Lower bounds from spin-reflection positivity for a seven-site cluster with eight bonds in the Hubbard model

The seven sites have one orbital each, and the eight bonds are 1–2–3–4–5–6, 1–4, 1–7 and 2–5. The Hamiltonian is H = −Σ tᵢⱼhᵢⱼ + U Σ nᵢ↑nᵢ↓, where hᵢⱼ = Σσ (c†ᵢσ cⱼσ + h.c.) hops along a bond. The hopping tᵢⱼ is 1.5 on 2–3 and 3–4, and 1 on the other bonds, with U = 2.

E(M) is the lowest energy of this finite lattice model with seven electrons and Sᶻ = M, that is, with total spin at least M. We certify these energies and the spin gap.

Bounds are rounded outwards (lower ones down, upper ones up), unless marked ≈. Differences and percentages come from the printed numbers.

Sites 2, 4, 6 and 7 form one sublattice, against three in the other, and we start from half the difference, M = 1/2. Exchange particles and holes for the down spins, with a sign on one sublattice. A state becomes a 35×35 matrix W, indexed by the occupations a of four up electrons and b of four down holes. H acts as L(W) = TW + WT + D∘W, where T is the spinless hopping, ∘ multiplies entries, and D(a, b) = 8 − 2a·b. The cross term is minus a Gram matrix.

Replacing a Hermitian W by |W| can't raise that term and changes no other, so some lowest state has W₀ ⪰ 0 (Lieb). If W ≻ 0 and L(W) ⪰ eW, then E(1/2) tr(W₀W) = tr(W₀L(W)) ≥ e tr(W₀W). This matrix form of Barta's bound needs only 35×35 factorizations for 1,225 amplitudes. The one-electron levels are ±3, ±1, ±0.707 and 0. W = 1 has L(W) = 2T, so the lowest four give e ≈ 2×(−4.707) = −9.414. The best determinant found gives −6.21452 and a converged Lanczos vector −6.70368. Errors below are measured from the latter, as shares of the correlation energy between the two, 0.48916.

The matrix exp(−βT) is a projected spin-density-wave state, and multiplying its entries by exp(−gD), a Gutzwiller factor, keeps it positive. With tr W² = 1 and δ = 10⁻⁷ added to the diagonal, the largest e and the Rayleigh quotient bracket E(1/2) (a dash is below −100):

β | g = 0 | g = 0.05 | g = 0.1 | g = 0.2 | g = 0.3
0.3 | [−7.66, −4.8] | [−7.8, −4.6] | [−7.9, −4.3] | [−8.1, −3.8] | [−8.3, −3.2]
0.5 | [−8.6, −5.82] | [−7.27, −5.6] | [−7.37, −5.5] | [−7.60, −5.0] | [−7.9, −4.5]
0.7 | [−35, −6.13] | [−8.9, −6.11] | [−7.07, −6.03] | [−7.31, −5.70] | [−7.57, −5.2]
1.5 | [–, −6.25] | [−26, −6.42] | [−11.1, −6.51] | [−7.03, −6.47] | [−7.22, −6.17]
3 | [–, −6.17] | [−44, −6.39] | [−19, −6.54] | [−10.6, −6.619] | [−8.1, −6.41]
10 | [–, −6.16] | [–, −6.38] | [−72, −6.53] | [−41, −6.622] | [−50, −6.43]

The best lower bound here, at β = 1.5 and g = 0.2, errs by 67%, and the best upper bound, at β = 10 and g = 0.2, by 17%. The latter state's own lower bound is worse than that of W = 1. Lanczos vectors grown from W = 1 needn't be positive, so δ is tuned for their lower bounds.

steps | least eigenvalue of W | δ | E(1/2) ≥ | error | E(1/2) ≤ | error
4 | −0.03 | 0.1 | −7.30 | 122% | −5.980 | 148%
8 | −0.04 | 0.1 | −7.29 | 120% | −6.643 | 12%
12 | −0.001 | 0.01 | −7.31 | 124% | −6.70315 | 0.11%
16 | 3×10⁻⁴ | 3×10⁻⁴ | −6.84 | 28% | −6.70367 | 0.0020%

After 48 Lanczos steps, W's eigenvalues begin 0.941, 0.224, 0.204, 0.093 and 0.084. With δ = 10⁻⁷ it proves −6.70370 ≤ E(1/2) ≤ −6.70368, in 0.02 s. Other sectors go the same way.

M | size of W | free electrons | E(M) ≥ | E(M) ≤ | E(M) − E(M − 1)
1/2 | 35 | −9.414 | −6.7037 | −6.7036 | –
3/2 | 21 | −8.000 | −5.6964 | −5.6963 | [1.0072, 1.0074]
5/2 | 7 | −6.000 | −4.5215 | −4.5214 | [1.1748, 1.1750]
7/2 | 1 | 0.000 | 0.0000 | 0.0000 | [4.5214, 4.5215]

So the ground state is a doublet, and the lowest state of higher spin is 1.0072 to 1.0074 above it, against 1.414 for free electrons.